Nucleation of superconductivity at a surface in a reversing magnetic field

The linearized Ginzburg–Landau operator H = −∂²/∂x² + (−i∂/∂y − A(x))² + V(x) acts in the continuum half-plane, with ∂ψ/∂x = 0 at x = 0. The field B = A′ is −0.5 for 0 < x < 1.5, 2 for 1.5 < x < 2.5 and 1 for x > 2.5, and A(0) = 0. V is 0.5 for 1.5 < x < 2.5, and otherwise 0. Enclose E, the bottom of the spectrum.

Bounds are rounded outwards (lower ones down, upper ones up), and the least values of G and the parabolas' minima are rounded down. Gaps come from the printed numbers.

Here A = −½x, 2x − 3.75 and x − 1.25 in turn. For ψ = e^(iky)f(x), the potential for f is (A − k)² + V, with lowest level E(k).

From above, take f = 15 − 2x − x² on 0 < x < 3, and 0 elsewhere.
x | ∫f² | ∫f′² | ∫Af² | ∫A²f²
0 to 1.5 | 39573/160 | 39/2 | −102843/1280 | 661851/17920
1.5 to 2.5 | 12203/240 | 109/3 | −949/960 | 370141/26880
2.5 to 3 | 1163/480 | 169/6 | 267/80 | 248399/53760
The best k is ⟨A⟩ ≈ −0.2595, with energy 0.2794 + 0.1840 − 0.0673 + 0.0846 (the last from V), so E ≤ 0.481.

At k = −0.3, for any continuous F, expanding ∫(f′ + Ff)² ≥ 0 bounds E(k) by the least of G = F′ − F² + (A + 0.3)² + V.
x | F | G | least
0 to 0.25 | 0.32x | 0.41 − 0.3x + 0.1476x² | 0.344
0.25 to 0.5 | −0.01 + 0.36x | 0.4499 − 0.2928x + 0.1204x² | 0.333
0.5 to 0.75 | −0.03 + 0.4x | 0.4891 − 0.276x + 0.09x² | 0.332
0.75 to 1 | −0.06 + 0.44x | 0.5264 − 0.2472x + 0.0564x² | 0.335
1 to 1.25 | −0.1 + 0.48x | 0.56 − 0.204x + 0.0196x² | 0.335
1.25 to 1.5 | −0.2 + 0.56x | 0.61 − 0.076x − 0.0636x² | 0.352
1.5 to 1.75 | 0.04 + 0.4x | 12.8009 − 13.832x + 3.84x² | 0.354
1.75 to 2 | 0.04 + 0.4x | 12.8009 − 13.832x + 3.84x² | 0.344
2 to 2.25 | 0.36 + 0.24x | 12.5129 − 13.9728x + 3.9424x² | 0.336
2.25 to 2.5 | 1.89 − 0.44x | 8.3904 − 12.1368x + 3.8064x² | 0.352
above 2.5 | −1.71 + x | −1.0216 + 1.52x | 2.778
The boundary term has the right sign, as F(0) = 0 ≥ 0, so E(−0.3) ≥ 0.332, against an uncertified estimate of 0.420.

Outside −3.25 ≤ k ≤ 3.75, |A − k| ≥ 2.5 for 0 ≤ x ≤ 2.5. Any zero of A − k then has 2.5 magnetic lengths of uniform field on each side. Cut out with Neumann ends, that oscillator starts above 0.98|B|, and the potential is higher everywhere else, so E(k) ≥ 0.98. In between, E(k) − k² is a minimum of functions linear in k, so it's concave and lies above its chords. Fine step potentials bound E(k) at each node:
k | E(k) ≥ | parabola below E back to the last node (rounded) | its minimum
−3.25 | 8.888 | – | –
−0.6 | 0.515 | k² + 0.6904k + 0.5692 | 0.515 at −0.6
−0.3 | 0.419 | k² + 0.5800k + 0.5030 | 0.419 at −0.3
0 | 0.492 | k² + 0.5433k + 0.4920 | 0.418 at −0.27
1 | 1.494 | k² + 0.0020k + 0.4920 | 0.492 at 0
2.5 | 1.040 | k² − 3.8027k + 4.2967 | 0.681 at 1.90
3.75 | 1.000 | k² − 6.2820k + 10.4950 | 0.629 at 3.14
The weakest stretch, −0.3 to 0, gives E ≥ 0.418.

Finite elements at k = −0.281 give E ≤ 0.419583. Adding nodes where the bound is weakest, with each E(k) bounded to five places:
nodes | weakest k | lower | gap/max abs(B) | seconds
2 | 0.81 | −7.7 | 4.1 | 0.4
4 | −0.26 | −0.09 | 0.25 | 0.7
7 | −0.27 | 0.41909 | 2.5e-4 | 1
9 | −0.28 | 0.419548 | 1.8e-5 | 1
With 9 nodes, the parabolas stay above the unrounded upper bound outside [−0.3, −0.24], so any minimizing k lies there.

At k = −0.281, ⟨x⟩ ≈ 0.79, ⟨(A − k)²⟩ ≈ 0.0898 and E″ ≈ 1.9, and the regions hold 0.8759, 0.1179 and 0.0062 of the state (uncertified). The band dips at least 0.580 below the bulk Landau level 1.